Quantum Max Cut on a graph with 9 vertices and 12 edges

On 9 qubits, hᵢⱼ = (1 − SWAPᵢⱼ)/2 projects on a singlet. Bound the top eigenvalue λ of Σ hᵢⱼ over the 12 edges 1–2, 1–6, 2–3, 2–8, 3–4, 4–5, 4–9, 5–6, 6–7, 7–8, 7–9, 8–9.

Bounds are rounded outwards (lower ones down, upper ones up). Percentages come from the printed bounds, and the share of λ that the matching achieves is rounded down.

Any state's score bounds λ from below. A maximum cut, {1,3,5,8,9} | {2,4,6,7}, misses 6–7, 8–9, and scores 10/2 as a product state. Singlets on the matching 2–3, 4–9, 5–6, 7–8 leave 1/4 on the other edges, and score 4 + 8/4 = 6.

From above, a star of d edges has Σh ≤ (d+1)/2, so the positive parts of 2⟨h⟩ − 1 form a fractional matching. Its dual, yᵢ + yⱼ ≥ 1 with y = 1 on {2,4,6} and 1/2 on {7,8,9} (0 elsewhere), gives λ ≤ (12 + 4.5)/2 = 8.25.

Squares of Hermitian operators are nonnegative, and expand by h² = h and {hᵢⱼ, hᵢₖ} = (hᵢⱼ + hᵢₖ − hⱼₖ)/2. Images are under the 6 symmetries generated by (2 6)(3 5)(7 8) and (1 3)(4 6)(7 9).
  (2 − (h₁₂ + h₂₃ + h₂₈))² = 4 − 2(h₁₂ + h₂₃ + h₂₈) − 0.5(h₁₃ + h₁₈ + h₃₈), weight 3, 3 images
  (3 − 2(h₇₈ + h₇₉ + h₈₉))² = 9 − 6(h₇₈ + h₇₉ + h₈₉), weight 1
The weighted sum is ≥ 0, with constant 3×3×4 + 9 = 45. Dropping non-edges, each coefficient of −h should reach 6:
  1–2, 1–6, 2–3, 3–4, 4–5, 5–6: 3×2 = 6
  2–8, 4–9, 6–7: 3×2 = 6
  7–8, 7–9, 8–9: 6
So λ ≤ 45/6 = 7.5.

Diagonalization certifies 6.9365 ≤ λ ≤ 6.9366. Measured from the lower end, the stars are 19% off and these squares 8.1%. At level k of a hierarchy, a semidefinite program finds the best sum of squares of degree-k polynomials in Paulis or swaps:
  Pauli level 1 (9 moments): λ ≤ 9.5468, 38% off
  swap level 1 (81 moments): λ ≤ 7.2246, 4.2% off
  Pauli level 2 (81 moments): λ ≤ 7.0591, 1.8% off
  swap level 1 plus products of two edges (215 moments, 0.1 s): λ ≤ 6.9485, 0.17% off

Uncertified ⟨h⟩ at swap level 1 (in brackets, one of several top eigenstates, symmetrized), for one edge of each symmetry class: 0.64 (0.65) on 1–2, 0.63 (0.51) on 2–8, 0.50 (0.49) on 7–8.

Total spin 9/2 scores 0. For each lower total spin S, the top eigenvalue, and its bound from swap level 1 with ⟨hS²⟩ = S(S+1)⟨h⟩ imposed:
  S = 7/2, irrep [8,1], dimension 9 − 1 = 8: x/2 ≈ 2.366, where x² − 6x + 6 = 0; bound 2.565
  S = 5/2, irrep [7,2], dimension 36 − 9 = 27: 4.542; bound 4.875
  S = 3/2, irrep [6,3], dimension 84 − 36 = 48: 6.308; bound 6.533
  S = 1/2, irrep [5,4], dimension 126 − 84 = 42: 6.937; bound 7.198
Only S = 1/2 has a bound reaching λ.

By the printed squares alone, the matching achieves 6/7.5 ≥ 80.0% of λ.